Free energy of a mixed-spin Heisenberg cluster of six sites

Quantum spins a, d of size 5/2 and b, c, e, f of size 1/2 have H = ΣJ S·S′ = a·b + a·c + a·d + a·e + b·c + b·d + c·d + d·f. With ħ and Boltzmann's constant 1, bound F = −T ln Z at T = 5.

Bounds are rounded outwards (lower ones down, upper ones up), and the gaps between them come from the printed numbers.

There are 6² × 2⁴ = 576 states. With X = S(S + 1) = 35/4 and 3/4, the means mₙ of Hⁿ over them are m₁ = 0, m₂ = ΣJ²XX′/3 = (6×(3/4)×(35/4) + (35/4)² + (3/4)²)/3 = 233/6 and, with four triangles, abc, abd, acd and bcd, m₃ = (2/3)ΣΠ(JX) − ΣJ³XX′/6 = (2/3)(2×315/64 + 2×3675/64) − (233/2)/6 = 1529/24. Exact integer traces give the next ones as 338681/96, 237415/16, 171114467/384, 2285623333/768.

Adding angular momenta, b·(a + c + d) ≥ −13/4, (a·c + a·d + c·d) ≥ −35/4, a·e ≥ −7/4 and d·f ≥ −7/4, so H ≥ −31/2. Parallel spins give the ceiling 14.

Z/576 is the mean over the spectrum of φ(x) = exp(−(1/5)x), whose derivatives alternate in sign. A Gauss, Radau or Lobatto rule replaces the spectrum by a few weighted nodes with the same first K moments. It fixes none, one or both of those two ends as nodes, and the others are the roots of an orthogonal polynomial. By Hermite's remainder it overestimates Z if it has a node at −31/2, and otherwise underestimates it.
K = 2: Radau gives (466/3349) φ(−31/2) + 0.8609 φ(233/93) ≈ 3.0888 + 0.5216, so F ≥ −38.200.
   Radau gives 0.834634 φ(−233/84) + (233/1409) φ(14) ≈ 1.4535 + 0.0101, so F ≤ −33.685.
K = 3: Lobatto gives 0.066925 φ(−31/2) + 0.81894 φ(−0.68452) + 0.1141 φ(14) ≈ 1.4856 + 0.9391 + 0.0069, so F ≥ −36.224.
   Gauss, from the roots of 2796x² − 4587x − 108578, gives 0.56525 φ(−5.4651) + 0.43475 φ(7.1057) ≈ 1.6863 + 0.1050, so F ≤ −34.695.
K = 4: Radau, from the roots of 724868x² − 3632121x − 22028574, gives 0.02937 φ(−31/2) + 0.6485 φ(−3.550) + 0.3221 φ(8.561) ≈ 0.652 + 1.319 + 0.058, so F ≥ −35.319.
   Radau, from the roots of 75044x² + 263027x − 1843127, gives 0.39793 φ(−7.0091) + 0.5373 φ(3.504) + 0.06473 φ(14) ≈ 1.6166 + 0.2666 + 0.0039, so F ≤ −34.955.
K = 5: Lobatto, from the roots of x² + 0.639350x − 26.5222, gives 0.013941 φ(−31/2) + 0.48865 φ(−5.4796) + 0.4443 φ(4.840) + 0.05307 φ(14) ≈ 0.3095 + 1.4620 + 0.1688 + 0.0032, so F ≥ −35.103.
   Gauss, from the roots of x³ − 3.4336x² − 85.215x + 69.630, gives 0.28173 φ(−8.1188) + 0.5461 φ(0.7974) + 0.17218 φ(10.755) ≈ 1.4290 + 0.4656 + 0.0200, so F ≤ −35.028.
K = 6: Radau, from the roots of x³ − 7.1259x² − 66.714x + 181.84, gives 0.007388 φ(−31/2) + 0.3744 φ(−6.750) + 0.4880 φ(2.334) + 0.1302 φ(11.54) ≈ 0.164 + 1.444 + 0.306 + 0.013, so F ≥ −35.061.
   Radau, from the roots of x³ + 3.84647x² − 59.6984x − 109.173, gives 0.18865 φ(−9.0919) + 0.48609 φ(−1.723) + 0.28456 φ(6.969) + 0.040700 φ(14) ≈ 1.1624 + 0.6861 + 0.0706 + 0.0025, so F ≤ −35.046.

Twenty traces took 0.07 s. Gaps are relative to −T ln 576 − F, which is 3.27 at the last row's midpoint.
K | F ≥ | F ≤ | gap
6 | −35.061 | −35.046 | 0.46%
7 | −35.0517 | −35.0494 | 0.070%
8 | −35.05045 | −35.05011 | 0.010%
9 | −35.050233 | −35.050190 | 0.0013%
10 | −35.0502094 | −35.0502040 | 0.00017%
11 | −35.05020563 | −35.05020513 | 1.5×10⁻⁵%
For the lower bound at K = 6, the bond-by-bond floor −20 gives −35.069, and the floor −12.46 from a certified diagonalization gives −35.056.

The susceptibility has χT = tr M²e^(−H/T)/Z, with M = ΣSᶻ. The same rules bound that trace, on the spectrum weighted by M², and it is divided by the opposite bound on Z. The mean of M² over all states is ΣX/3 = 41/6, that of M²H is (2/9)ΣJXX′ = 233/9, and higher powers of H give 23599/72, 1634075/576, 5362249/144, 480176519/1152. With K = 12:
T | F ≥ | F ≤ | χT ≥ | χT ≤
20 | −128.062 | −128.061 | 5.627 | 5.628
10 | −65.365 | −65.364 | 4.623 | 4.624
5 | −35.051 | −35.050 | 3.206 | 3.207
5/2 | −21.215 | −21.214 | 1.841 | 1.842
5/4 | −15.53 | −15.50 | 0.93 | 0.99